Electrons at fillings 2/11, 1/3 and 1/2 of the n = 2 Landau level, in an inversion layer

Spin-polarized electrons on the infinite plane are confined to the n = 2 Landau level, with ν particles per flux quantum. Lengths are in magnetic lengths ℓ, and energies in e²/ℓ. The Coulomb law is averaged over a frozen Fang–Howard profile of density ∝ z² exp(−z/0.5). The pair potential v(r) has the transform v̂(k) = (2π/k)(8 + 4.5k + 0.75k²)/(8(1 + 0.5k)³). The level's form factor is F = 1 − x + (1/8)x², with x = k². We bound ε, the least interaction energy per particle less the uniform mean field, in this projected model.

Bounds are rounded outwards: lower ones and their terms down, and upper ones (the trial states' energies) up. Gaps and percentages come from the printed numbers.

The guiding centres Rⱼ have a structure factor s = ⟨|Σⱼ exp(ik·Rⱼ)|²⟩/N ≥ 0, averaged over angles and without the mean density's peak. Write x = k² and [f] = ∫s f exp(−x/2) dx. A particle has on average aₘ = 2ν − 2(−1)ᵐ + [Lₘ] ≥ 0 partners of relative angular momentum m, with Laguerre's Lₘ(x). The statistics make aₘ = 0 for even m. With U = (1 − x + (1/8)x²)² v̂/(4π), ε = ε₀ + [U]/2, where ε₀ = −½∫U exp(−x/2) dx = −0.23864, rounded down. Since s ≥ 0, any W ≤ U has [W] ≤ [U]. A certificate is a W whose moment the constraints bound from below. Interval arithmetic proves each inequality for all x > 0.

Those are the pair constraints. For three-fermion operators O, ⟨O†O + OO†⟩ ≥ 0 gives matrix conditions on the same unknowns. T2 is for a pair with odd m and a hole with angular momentum j about it, up to some m + j. Its diagonal is aₘ/4 + [ψ] ≥ 1, where ψ = 2(i!/(i + l)!) xˡ Lᵢ⁽ˡ⁾(x)² exp(−x/2), i = min(m, j) and l = |m − j|. T1 is for three particles, up to some total angular momentum, and starts with 3a₁ + a₃ ≥ 16 − 16/(3ν).

ν = 2/11.
W = 0.0304L₀ + 0.0136L₂ + 0.0115L₃ + 0.0205L₄ + 0.0087L₅ + 0.0031L₆ + 0.0009L₇ = 0.0887 − 0.2121x + 0.3235x²/2 − 0.274x³/6 + 0.142x⁴/24 − 0.0462x⁵/120 + 0.0094x⁶/720 − 0.0009x⁷/5040 ≤ U

x | 0.5 | 1.3 | 2 | 4.6 | 7 | 10.5 | 15
U | 0.1163 | 0.0016 | 0.0352 | 0.0630 | 0.0007 | 0.5986 | 4.664
W | 0.0177 | 0.0015 | 0.0293 | 0.0628 | −0.0098 | 0.5933 | 4.548

So [W] = 0.093 − 0.1774ν + 0.0115a₃ + 0.0087a₅ + 0.0009a₇, and ε ≥ −0.23864 + 0.03037 = −0.20827.

ν = 1/3. Use T2 for m = 1 and j = 1, with ψ = 2(1 − x)² exp(−x/2). The optimum with pair constraints alone violates it, with a₁/4 + [ψ] = 0.903.
W = 0.0106L₀ + 0.006325L₁ + 0.0053L₂ + 0.0111L₄ + 0.0029L₅ + 0.0253ψ = 0.036225 − 0.075825x + 0.1009x²/2 − 0.0734x³/6 + 0.0256x⁴/24 − 0.0029x⁵/120 + 0.0253ψ ≤ U

x | 0.5 | 1.2 | 2 | 4 | 5.7 | 10 | 14.1
U | 0.1163 | 0.0001 | 0.0352 | 0.0781 | 0.0233 | 0.4186 | 3.422
W | 0.0193 | 6×10⁻⁶ | 0.0234 | 0.0671 | 0.0228 | 0.3673 | 3.404

So [W] = 0.06085 − 0.07245ν + 0.0029a₅ + 0.0253(a₁/4 + [ψ] − 1), and ε ≥ −0.23864 + 0.01835 = −0.22029.

ν = 1/2. Use T2 for m = 1 and j = 1, with ψ = 2(1 − x)² exp(−x/2). The optimum with pair constraints alone violates it, with a₁/4 + [ψ] = 0.822.
W = 0.0102L₀ + 0.00595L₁ + 0.0052L₂ + 0.0108L₄ + 0.0024L₅ + 0.0238ψ = 0.03455 − 0.07155x + 0.094x²/2 − 0.0672x³/6 + 0.0228x⁴/24 − 0.0024x⁵/120 + 0.0238ψ ≤ U

x | 0.5 | 1.2 | 2 | 4 | 5.8 | 10 | 15.6
U | 0.1163 | 0.0001 | 0.0352 | 0.0781 | 0.0199 | 0.4186 | 5.637
W | 0.0185 | −0.00002 | 0.0219 | 0.0642 | 0.0195 | 0.3450 | 5.626

So [W] = 0.0595 − 0.0691ν + 0.0024a₅ + 0.0238(a₁/4 + [ψ] − 1), and ε ≥ −0.23864 + 0.01247 = −0.22617.

Upper bounds come from Hartree–Fock states. Uniform occupation gives νε₀, and each density wave adds its direct energy less its exchange.

State | ν = 2/11 | ν = 1/3 | ν = 1/2
uniform occupation | −0.0433 | −0.0795 | −0.1193
stripes | −0.1733 (period 6.4) | −0.1953 (period 6.2) | −0.2086 (period 6.2)
triangular Wigner crystal | −0.1932 | −0.1907 | −0.2008
triangular crystal of 2-particle bubbles | −0.1791 | −0.2032 | −0.2049
triangular crystal of 3-particle bubbles | −0.1379 | −0.1986 | −0.2094
triangular crystal of 4-particle bubbles | – | −0.1820 | −0.2083

Optimized lower bounds follow, first from the pair constraints up to a given m, and last with one group of them left out.

Constraints | ν = 2/11 | ν = 1/3 | ν = 1/2 | Time
s ≥ 0 alone | −0.2387 | −0.2387 | −0.2387 | –
m ≤ 1 | −0.2387 | −0.2387 | −0.2387 | 0.1 s
m ≤ 3 | −0.2387 | −0.2387 | −0.2387 | 0.08 s
m ≤ 5 | −0.2127 | −0.2219 | −0.2280 | 0.09 s
m ≤ 7 | −0.2081 | −0.2206 | −0.2279 | 0.05 s
m ≤ 11 | −0.2077 | −0.2204 | −0.2278 | 0.08 s
m ≤ 15 | −0.2076 | −0.2203 | −0.2277 | 0.1 s
m ≤ 19 | −0.2074 | −0.2203 | −0.2277 | 0.1 s
pairs and T1 to 15 | −0.2074 | −0.2203 | −0.2231 | 0.2 s
pairs and T2 to 4 | −0.2074 | −0.2190 | −0.2257 | 0.2 s
pairs and T2 to 10 | −0.2074 | −0.2174 | −0.2231 | 0.3 s
pairs and T1 to 15 and T2 to 16 | −0.2067 | −0.2162 | −0.2217 | 1.1 s
m ≤ 19 without the statistics' zeros | −0.2076 | −0.2206 | −0.2279 | –
m ≤ 19 without aₘ ≥ 0 | −0.2210 | −0.2242 | −0.2278 | –

With gaps relative to the best trial state's gain over uniform occupation:
At ν = 2/11, −0.2067 ≤ ε ≤ −0.1932 (9.0%); T1 and T2 close 4.9% of the gap that pairs leave.
At ν = 1/3, −0.2162 ≤ ε ≤ −0.2032 (11%); T1 and T2 close 24% of the gap that pairs leave.
At ν = 1/2, −0.2217 ≤ ε ≤ −0.2094 (14%); T1 and T2 close 33% of the gap that pairs leave.

The first amplitudes at the relaxations' optima are uncertified, and 0 means under 0.0005.

m | 1 | 3 | 5 | 7
pseudopotential Vₘ | 0.321 | 0.277 | 0.234 | 0.195
ν = 2/11: aₘ with pair constraints | 0 | 0 | 0 | 0
with T1 and T2 | 0.03 | 0 | 0 | 0.40
in the best trial state | 0.01 | 0.09 | 0.46 | 1.09
ν = 1/3: aₘ with pair constraints | 1.28 | 0 | 0 | 1.41
with T1 and T2 | 1.20 | 0.17 | 0.29 | 2.26
in the best trial state | 1.04 | 0.38 | 1.08 | 1.63
ν = 1/2: aₘ with pair constraints | 2.11 | 0.88 | 0 | 5.42
with T1 and T2 | 1.86 | 1.24 | 1.13 | 2.52
in the best trial state | 1.71 | 1.52 | 1.71 | 2.18